Ground-space overlaps and the gap of a qutrit chain with a matrix-product ground state

On an infinite chain with the states |0⟩, |1⟩, |2⟩, Ω has amplitudes ⋯A(s₁)A(s₂)⋯, where
A(0) = [[1,−1], [−1,−1]]
A(1) = [[0,1], [1,−1]]
A(2) = [[1,0], [−1,0]]
In H = Σhᵢ, each h projects 2 adjacent sites on the kernel of their density matrix in Ω. Bound the bulk gap Δ.

All bounds are rounded outwards (lower ones down, upper ones up). Percentages come from the printed bounds.

The entries of A(s₁)A(s₂) give the 2-site states that occur in Ω:
(1,1): 2|00⟩ − |01⟩ + 2|02⟩ − |10⟩ + |11⟩ − |12⟩ + |20⟩ + |22⟩
(1,2): 2|01⟩ − |10⟩ − |11⟩ − |20⟩ + |21⟩
(2,1): −|01⟩ + 2|10⟩ − |11⟩ + 2|12⟩ − |20⟩ − |22⟩
(2,2): 2|00⟩ + 2|11⟩ + |20⟩ − |21⟩
They span 4 of 9 dimensions. Products of length 2 span all 2×2 matrices and 3 sites have exactly 4 zero-energy states. So on any longer stretch those differ only by their end indices, and Ω is the infinite chain's only one.

Lower bounds. Let εₘ be the least nonzero level of m consecutive terms with open ends. Terms more than 1 apart commute, so their products are ≥ 0, and ‖h‖ ≤ 1. Squaring the block and adding its translates, as Knabe did, then gives Δ ≥ (mεₘ − 1)/(m − 1), which no length below makes positive. A semidefinite program also finds a γ for which H² − γH splits into positive m-term pieces and positive distant products, so Δ ≥ γ.
m | largest matrix | εₘ ≥ | unknowns in the program | γ | seconds
2 | 27 | 0.1177 | 15 | fails (≈ −0.14) | <0.01
3 | 81 | 0.1061 | 276 | 0.0438 | 0.08
4 | 243 | 0.0957 | 3003 | 0.05272 | 7
5 | 729 | 0.0878 | – | not run | 0.3

The transfer map E(X) = ΣA(s)XA(s)ᵀ is [[2,−1,−1,2], [−2,−1,2,0], [−2,2,−1,0], [3,0,0,2]] on X₁₁,X₁₂,X₂₁,X₂₂. From (x + 3)(x − 5)(x² − 2) = 0 its top eigenvalue is λ = 5, with left eigenvector L = [[12,−3], [−3,8]] and right R = [[2,−1], [−1,2]]. The next in modulus is −3, so the correlation length is 1.96.

Inner products of n-site ground states are entries of Eⁿ:
E²: [[14,−3,−3,8], [−6,7,−2,−4], [−6,−2,7,−4], [12,−3,−3,10]]
E³: [[64,−17,−17,44], [−34,−5,22,−20], [−34,22,−5,−20], [66,−15,−15,44]]
E⁴: [[328,−81,−81,216], [−162,83,2,−108], [−162,2,83,−108], [324,−81,−81,220]]
E⁵: [[1628,−409,−409,1088], [−818,83,326,−540], [−818,326,83,−540], [1632,−405,−405,1088]]
They fix δ = ‖G_XY G_YZ − G_XYZ‖, where G projects on the zero-energy states of adjacent stretches X, Y, Z. Following Fannes, Nachtergaele and Werner, cover the chain by blocks XY of m terms, s = |X| = |Z| sites apart. Each is at least εₘ(1 − G), and those projectors add up to an operator with gap at least 1 − 2δ. Averaging over the s placements gives Δ ≥ (s/m)εₘ(1 − 2δ):
2+1+2 sites: δ ≤ 0.765, no bound
2+2+2 sites: δ ≤ 0.413, Δ ≥ (2/3)·0.1061·0.174 ≥ 0.0123
3+2+3 sites: δ ≤ 0.444, Δ ≥ (3/4)·0.0957·0.112 ≥ 0.00803
3+3+3 sites: δ ≤ 0.285, Δ ≥ (3/5)·0.0878·0.43 ≥ 0.0226
Nachtergaele's martingale method instead sorts an excitation by the leftmost site Z at which it leaves the ground space. If YZ has n sites and m terms, X is infinite and δ√n < 1, then Δ ≥ εₘ(1 − δ√n)²/m:
∞+2+1 sites: δ ≤ 0.381, δ√3 ≤ 0.66, Δ ≥ 0.1177·0.34²/2 ≥ 0.00680
∞+3+1 sites: δ ≤ 0.242, δ√4 ≤ 0.484, Δ ≥ 0.1061·0.516²/3 ≥ 0.00941
∞+4+1 sites: δ ≤ 0.145, δ√5 ≤ 0.325, Δ ≥ 0.0957·0.675²/4 ≥ 0.0109
∞+5+1 sites: δ ≤ 0.0881, δ√6 ≤ 0.216, Δ ≥ 0.0878·0.784²/5 ≥ 0.0107

One site has density matrix [[88,−51,56], [−51,90,−48], [56,−48,52]]/230. A single mode Σₓe^(ikx)(Oₓ − ⟨O⟩)Ω is orthogonal to Ω, so Δ is at most its energy f/S, where f and S are the Fourier sums over all x of ⟨O₀†HOₓ⟩ and of the connected Cₓ = ⟨O₀†Oₓ⟩. Cₓ and S come from unrounded values:
O | ⟨O⟩ | C₀, C₁, C₂ | f | k | S | Δ ≤
|0⟩⟨0| | 44/115 | 0.236, 36/2645, −2/529 | 0.2244 − 0.0006509 cos k | 0 | 0.2576 | 0.869
|0⟩⟨1| | −51/230 | 0.342, −0.0692, 0.0658 | 0.2066 + 0.04941 cos k | π | 0.7791 | 0.202
|0⟩⟨2| | 28/115 | 0.167, 0.0190, −0.00154 | 0.1328 + 0.009508 cos k | 0 | 0.2060 | 0.691
|1⟩⟨0| | −51/230 | 0.333, −0.0692, 0.0658 | 0.271 + 0.0415 cos k | π | 0.770 | 0.299
|1⟩⟨1| | 9/23 | 126/529, 0.0538, −0.0143 | 0.259 + 0.136 cos k | 2π/3 | 0.208 | 0.919
|1⟩⟨2| | −24/115 | 0.183, −0.0114, 0.0111 | 0.14133 + 0.065058 cos k | π | 0.26571 | 0.288
|2⟩⟨0| | 28/115 | 0.323, 0.0190, −0.00154 | 0.4233 + 0.08719 cos k | 2π/3 | 0.3105 | 1.23
|2⟩⟨1| | −24/115 | 0.348, −0.0114, 0.0111 | 0.438 + 0.0167 cos k | π | 0.431 | 0.978
|2⟩⟨2| | 26/115 | 0.175, −78/13225, 0.00315 | 0.2225 − (72/48875) cos k | π | 0.1946 | 1.16
Optimizing a plane wave of one tensor that replaces the A's on 1, 2, 3, 4, 5 sites (8, 24, 72, 216, 648 parameters, 1 s) gives Δ ≤ 0.0563, 0.0539, 0.05366, 0.05364, 0.05364 at k = π.

So 0.05272 ≤ Δ ≤ 0.05364, a width of 1.7% of the upper bound. Overlapping blocks reach 42% of the upper bound, and the martingale method 20%.